Free energy of the Ising model with couplings of both signs on the trillium lattice with two types of bond

The infinite trillium lattice has sites A, B, C and D in each cell (x,y,z). With a bare letter meaning cell 0, the bonds of type 1 are the translates of A–B, A–B(0,1,0), A–C, A–C(0,0,−1), A–D(0,1,−1), A–D(1,1,−1), B–C(−1,0,0), B–D and C–D(1,0,0); those of type 2 are the translates of B–C, B–D(0,0,−1) and C–D(1,1,0). Each site has a spin + or −, and δᵢⱼ is 1 for equal spins and 0 otherwise. The Boltzmann weight has a factor (2/3)^δᵢⱼ for each bond of type 1 and (5/3)^δᵢⱼ for each bond of type 2. Up to a shift of the energy's zero, that is H = −ΣJσᵢσⱼ with βJ₁ = −0.203 and βJ₂ = 0.255. Z sums these weights on a box of N sites with free boundaries. Bound p = lim (ln Z)/N, which is −βf per site.

Bounds are rounded outwards (lower ones down, upper ones up), and the gaps between them come from the printed numbers.

The best product state found is uniform. By Gibbs–Bogoliubov, p is at least any state's entropy plus its mean log weight, here ln 2 + (9/8) ln(2/3) + (3/8) ln(5/3), so p ≥ 0.4285.

Order the sites by z, then y, then x, then letter, and write the weight as a product of one factor W per site, which depends on that site and on a few earlier ones, its shield. Summing over the last site turns its W into a number R(shield), and so on backwards, so each site multiplies Z by between min R and max R. Moving a positive factor from some sites in one W to their translates in another leaves p unchanged, and can make R more even. Each site is numbered 0, and its shield 1, 2, … is the first k of its list, but always includes those before the semicolon, with which it interacts.
A: D(1,1,−1), D(0,1,−1), C(0,0,−1); D(0,0,−1), C(−1,0,0), A(0,−1,0), C(0,−1,0), D(1,0,−1), C(−1,−1,0), D(0,2,−1)
B: A, C(−1,0,0), A(0,−1,0), D(0,0,−1); C(−1,−1,0), C(0,−1,0), D(1,0,−1), A(1,−1,0), D(−1,0,0), D(1,1,−1)
C: B, A; C(0,−1,0), D(1,0,−1), A(1,−1,0), D(1,1,−1), C(−1,0,0), C(1,−1,0), D(2,1,−1), C(1,0,−1)
D: B, C(−1,0,0), C(−1,−1,0); C(0,−1,0), D(−1,0,0), C, D(0,−1,0), D(−1,−1,0), D(1,−1,0), C(1,−1,0)
Shield states are listed up to reversing all spins.

With nothing moved, only the sites that interact with site 0 matter.
A: W = (2/3)^(δ₀₁ + δ₀₂ + δ₀₃), so R(+++) = 8/27 + 1 = 35/27, R(++−) = R(+−+) = R(+−−) = 4/9 + 2/3 = 10/9.
B: W = (2/3)^(δ₀₁ + δ₀₂ + δ₀₃) · (5/3)^δ₀₄, so R(++++) = 40/81 + 1 = 121/81, R(+++−) = 8/27 + 5/3 = 53/27, R(++−+) = R(+−++) = R(+−−−) = 20/27 + 2/3 = 38/27, R(++−−) = R(+−+−) = R(+−−+) = 4/9 + 10/9 = 14/9.
C: W = (2/3)^δ₀₂ · (5/3)^δ₀₁, so R(++) = 10/9 + 1 = 19/9, R(+−) = 5/3 + 2/3 = 7/3.
D: W = (2/3)^(δ₀₁ + δ₀₂) · (5/3)^δ₀₃, so R(+++) = 20/27 + 1 = 47/27, R(++−) = 4/9 + 5/3 = 19/9, R(+−+) = R(+−−) = 10/9 + 2/3 = 16/9.
Hence 10/9 × 38/27 × 19/9 × 47/27 ≤ e^(4p) ≤ 35/27 × 53/27 × 7/3 × 19/9, and 0.437 ≤ p ≤ 0.633.

At k = 2, move factors from 1,2 of C to 0,1 of B and 1,2 of D to 0,2 of B.
A: W = (2/3)^(δ₀₁ + δ₀₂ + δ₀₃), so R(+++) = 8/27 + 1 = 35/27, R(++−) = R(+−+) = R(+−−) = 4/9 + 2/3 = 10/9.
B: W = (2/3)^(δ₀₁ + δ₀₂ + δ₀₃) · (5/3)^δ₀₄ · (7/8)^δ₀₁ · (6/5)^δ₀₂, so R(++++) = 41/27, R(+++−) = 14/45 + 5/3 = 89/45, R(++−+) = 7/9 + 2/3 = 13/9, R(++−−) = 71/45, R(+−++) = 391/270, R(+−+−) = 31/18, R(+−−+) = 271/180, R(+−−−) = 53/36.
C: W = (2/3)^δ₀₂ · (5/3)^δ₀₁ · (8/7)^δ₁₂, so R(++) = 80/63 + 8/7 = 152/63, R(+−) = 5/3 + 2/3 = 7/3.
D: W = (2/3)^(δ₀₁ + δ₀₂) · (5/3)^δ₀₃ · (5/6)^δ₁₂, so R(+++) = 50/81 + 5/6 = 235/162, R(++−) = 10/27 + 25/18 = 95/54, R(+−+) = R(+−−) = 10/9 + 2/3 = 16/9.
Hence 10/9 × 13/9 × 7/3 × 235/162 ≤ e^(4p) ≤ 35/27 × 89/45 × 152/63 × 16/9, and 0.423 ≤ p ≤ 0.600.

At k = 5, move factors from 1,2 of A to 0,5 of D; 1,3 of A to 0,3 of D; 2,3 of A to 0,4 of D; 1,4 of B to 0,4 of A; 3,4 of B to 0,2 of A; 1,2 of C to 0,1 of B and 1,2 of D to 0,2 of B.
A: W = (2/3)^(δ₀₁ + δ₀₂ + δ₀₃) · (10/11)^(δ₁₂ + δ₂₃) · (12/13)^δ₁₃ · (7/8)^(δ₀₂ + δ₀₄), so R(+++++) = R(++++−) = 0.17306 + 0.76287 ≈ 0.9359, R(+++−+) = R(+++−−) = 0.1978 + 0.6675 = 0.8653, R(++−−+) = R(++−−−) = R(+−−++) = R(+−−+−) = 0.3535 + 0.5303 = 0.8838, R(+−+++) = R(+−++−) = 0.35897 + 0.53846 ≈ 0.8974, R(+−+−+) = R(+−+−−) = 0.41026 + 0.47115 ≈ 0.8814, and otherwise R = 0.9154.
B: W = (2/3)^(δ₀₁ + δ₀₂ + δ₀₃) · (5/3)^δ₀₄ · (8/7)^(δ₁₄ + δ₃₄) · (9/10)^δ₀₁ · (5/4)^δ₀₂, so R(+++++) = R(++++−) = 320/441 + 64/49 = 128/63, R(+++−+) = R(+++−−) = 2, R(++−++) = R(++−+−) = 20/21 + 16/21 = 12/7, R(++−−+) = R(++−−−) = 116/63, R(+−+++) = R(+−++−) = 96/49, R(+−+−+) = R(+−+−−) = 161/90, R(+−−++) = R(+−−+−) = 16/9, R(+−−−+) = R(+−−−−) = 1648/945.
C: W = (2/3)^δ₀₂ · (5/3)^δ₀₁ · (10/9)^δ₁₂, so R(+−+++) = R(+−++−) = R(+−+−+) = R(+−+−−) = R(+−−++) = R(+−−+−) = R(+−−−+) = R(+−−−−) = 5/3 + 2/3 = 7/3, and otherwise R = 190/81.
D: W = (2/3)^(δ₀₁ + δ₀₂) · (5/3)^δ₀₃ · (11/10)^(δ₀₄ + δ₀₅) · (13/12)^δ₀₃ · (4/5)^δ₁₂, so R(+++++) = 0.777 + 0.800 = 1.577, R(++++−) = R(+++−+) = 1.586, R(+++−−) = 1.610, R(++−++) = 1.875, R(++−+−) = R(++−−+) = 1.980, R(++−−−) = 2.103, R(+−+++) = R(+−−−−) = 1.456 + 0.667 = 2.123, R(+−+−−) = R(+−−++) = 2.010, and otherwise R = 2.057.
Hence, rounding outwards, 0.8652 × 12/7 × 7/3 × 1.576 ≤ e^(4p) ≤ 0.9360 × 128/63 × 190/81 × 2.124, and 0.424 ≤ p ≤ 0.563.

Next, arbitrary moved factors are optimized for each side separately, the lower one by a local search. The upper bound is then the Markov entropy decomposition, which replaces the entropy per site by that of a site given its shield. Gaps are relative to Δ = p − 0.4286, the gain over uniformly random states, which is 0.0744 at the midpoint of the best bounds.
k | shield states | p ≥ | p ≤ | gap/Δ | time
2 | 18 | 0.451 | 0.565 | 153% | 0.1 s
3 | 20 | 0.451 | 0.565 | 153% | 0.1 s
4 | 32 | 0.459 | 0.561 | 137% | 0.1 s
5 | 64 | 0.476 | 0.535 | 79% | 0.1 s
6 | 128 | 0.486 | 0.524 | 51% | 0.1 s
7 | 256 | 0.488 | 0.519 | 42% | 0.2 s
8 | 512 | 0.491 | 0.516 | 34% | 0.3 s
9 | 1,024 | 0.494 | 0.513 | 26% | 0.5 s
10 | 2,048 | 0.495 | 0.511 | 22% | 1 s

The Bethe approximation, 0.4987, is not excluded by the bounds. At k = 8, the upper bound is 0.633 with nothing moved, no better with one-site factors, 0.517 with pairs, no better with triples and 0.516 with four-site factors, as with all factors.

The local distribution that attains the k = 10 upper bound has, uncertified, ⟨δᵢⱼ⟩ = 0.374 on type 1 and ⟨δᵢⱼ⟩ = 0.648 on type 2, against 0.500 and 0.500 in the product state. With the weight (5/3)^(δᵢⱼ) changed to w^(δᵢⱼ), the bounds on p are these.
w | product state ≥ | k = 8 ≥ | k = 8 ≤
6/5 | 0.305 | 0.346 | 0.364
4/3 | 0.344 | 0.391 | 0.411
3/2 | 0.389 | 0.443 | 0.465
5/3 | 0.428 | 0.491 | 0.516
2 | 0.496 | 0.578 | 0.607
5/2 | 0.589 | 0.692 | 0.726
4 | 0.868 | 0.955 | 0.998